A bulk donor with Rashba coupling

In effective atomic units, H = ½p² + 0.2(σ_xp_y − σ_yp_x) − 1/r, with Pauli matrices σ. Enclose E, the lowest level with J_z = L_z + σ_z/2 = 3/2 and odd parity in z, in the 3D continuum.

Bounds are rounded outwards (lower ones down, upper ones up). Gaps and percentages come from the printed numbers.

Without the attraction, H₀ has the lowest band ½p² − √((0.2p_y)² + (0.2p_x)²). Its minimum is at |p| = 0.2, where the energy is E₀ = −0.2²/2 = −0.02.

Absorbing the coupling into a matrix gauge field costs at most (0.04 + 0.04)/2, so the diamagnetic inequality in z > 0 gives E ≥ −0.125 − 0.04 = −0.165. Giving 0.31p² to the attraction puts its lowest level in this sector, n = 3, at −(1/18)/0.62. Then the band of H₀ − 0.31p² starts at −0.2²/0.76 = −1/19. Together, E ≥ −0.14224. From above, the trial function r² e^(−λr) with nℓ, m, spin = 3d, 1, ↑ has ⟨H⟩ = 0.5λ² − (1/3)λ, and λ = 0.33 gives E ≤ −0.05555.

To prove E ≥ ε, show that H − ε has no negative eigenvalue. For a share t of the kinetic energy, write H − ε = [t(p² + λ²)/2 − 1/r] + W. The bracket is diagonal in the Sturmians, which are Coulomb functions with the common exponent λ and ⟨1/r⟩ = 1. Its entries are tλn − 1, with n = radial nodes + ℓ + 1, so only the first few are negative. If W ≥ 0, then W ≥ WP(PWP)⁻¹PW for any projector P (Aronszajn), and with P on a few Sturmians that leaves a finite matrix. For one function φ, with w = ⟨s, Wφ⟩ on each Sturmian s, the determinant changes sign, so that one negative eigenvalue is lifted, if ⟨φ, Wφ⟩ + Σw²/(tλn − 1) < 0. Sturmians left out of a table have w = 0.

Take t = 0.57, λ = 0.5 and ε = −0.118. Then the band of H₀ − 0.285p² starts at −0.2²/0.86 = −2/43. That is at least ε + tλ²/2 = −0.04675, so W ≥ 0. For the single Sturmian φ with nℓ, m, spin = 3d, 1, ↑,
  Wφ = [0.645/r − 0.007 + 0.2(σ_xp_y − σ_yp_x)]φ.
The table has each operator's element between s and φ at λ = 1. By scaling, w is their sum with the weights −0.007/0.5 = −0.014 and 0.2, plus 0.645 for s = φ.
s (nℓ, m, spin) | overlap | σ_xp_y − σ_yp_x | w | tλn − 1 | w²/(tλn − 1)
3d, 1, ↑ | 3 | 0 | 0.6030 | −0.145 | −2.508
4d, 1, ↑ | −√6/2 | 0 | 0.01715 | 0.14 | 0.0021
4f, 2, ↓ | 0 | −√6 | −0.4899 | 0.14 | 1.714
The last column and ⟨φ, Wφ⟩ = 0.6030 add up to −0.19 < 0. That lifts the bracket's only negative entry, so E ≥ −0.118.

A mixture φ = Σ c·s does better, at t = 0.63, λ = 0.4 and ε = −0.1063. Then the band of H₀ − 0.315p² starts at −0.2²/0.74 = −2/37. That covers ε + tλ²/2 = −0.0559. With ⟨X⟩ for ⟨s, Xφ⟩ at λ = 0.4,
  w = ⟨s, Wφ⟩ = 0.148·n·c + 0.0263⟨1⟩ + 0.2⟨σ_xp_y − σ_yp_x⟩.
s (nℓ, m, spin) | c | ⟨1⟩ | ⟨σ_xp_y − σ_yp_x⟩ | w | tλn − 1 | w²/(tλn − 1)
3d, 1, ↑ | 20 | 143.88 | −26.944 | 7.275 | −0.244 | −216.9
4d, 1, ↑ | 2 | −41.237 | 0 | 0.09947 | 0.008 | 1.2
4f, 2, ↓ | 11 | 110.0 | −48.99 | −0.3930 | 0.008 | 19.31
5d, 1, ↑ | 0 | −9.354 | 5.880 | 0.9300 | 0.26 | 3.327
5f, 2, ↓ | 0 | −38.89 | −5.657 | −2.154 | 0.26 | 17.85
5g, 1, ↑ | 0 | 0 | −14.40 | −2.880 | 0.26 | 31.90
Here Σ cw = 141.4 and the last column sums to −143.3. Their total is negative, so E ≥ −0.1063.

Now P takes all Sturmians with n ≤ N. The upper bound is Rayleigh–Ritz's in the same shells, with its own λ, and both are checked in interval arithmetic.
N | functions | λ | t | lower | upper | gap/binding | seconds, given λ
3 | 1 | 0.5 | 0.57 | −0.118 | −0.055 | 0.79 | 0.007
4 | 3 | 0.45 | 0.567 | −0.1039 | −0.0963 | 0.095 | 0.009
5 | 6 | 0.45 | 0.55 | −0.10062 | −0.09908 | 0.019 | 0.007
7 | 15 | 0.45 | 0.549 | −0.1000073 | −0.099984 | 2.9e-4 | 0.01
9 | 28 | 0.45 | 0.549 | −0.100000067 | −0.09999982 | 3.1e-6 | 0.01
12 | 55 | 0.45 | 0.54 | −0.10000000006 | −0.09999999989 | 2.1e-9 | 0.01
The binding energy obeys 0.07999999989 ≤ E₀ − E ≤ 0.08000000006, and relative gaps use its lower end. The earlier lower bounds fall short of the best upper one by 81% (diamagnetic inequality), 53% (shared kinetic energy), 23% (one-function projection) and 7.9% (mixture).

Perturbation theory from −1/18 adds −0.08 (ℓ = 3) at second order. Its total, −0.1356, is below the best lower bound by 44% of the binding energy.

Keeping only the lowest angular momenta, at N = 7 and the same λ, with t searched afresh:
max ℓ | its weight in ψ at N = 12 (uncertified) | lower | upper
2 | 0.5796 | −0.118 | −0.055
3 | 0.3736 | −0.1036 | −0.0968
4 | 0.0373 | −0.10055 | −0.09922
5 | 0.0087 | −0.100055 | −0.099925

The best Ritz function's moments (uncertified), with the first trial's in brackets, are ⟨1/r⟩ ≈ 0.132 (0.110), ⟨r⟩ ≈ 8.72 (10.6), ⟨σ_xp_y − σ_yp_x⟩ ≈ −0.341 (0) and ⟨σ_z⟩ ≈ 0.235 (1.00).

Varying a factor on the coupling:
factor | E₀ | binding at least | at most
0.3 | −0.0018 | 0.059980 | 0.059981
0.7 | −0.0098 | 0.071317 | 0.071318
1 | −0.02 | 0.079999 | 0.080001
1.4 | −0.0392 | 0.090802 | 0.090807

The sector's lowest level of H + g(σ_xp_y − σ_yp_x) is concave in g, and its slope is the mean ⟨σ_xp_y − σ_yp_x⟩. So the chords between lower bounds at ±g and E ≤ −0.09999999989 enclose that mean.
g | lower at g | lower at −g | mean ≥ | ≤
0.06 | −0.12199896467 | −0.08111794524 | −0.367 | −0.314
0.006 | −0.10206250131 | −0.09796843761 | −0.3438 | −0.3385
0.0006 | −0.10020486060 | −0.09979544888 | −0.34144 | −0.34091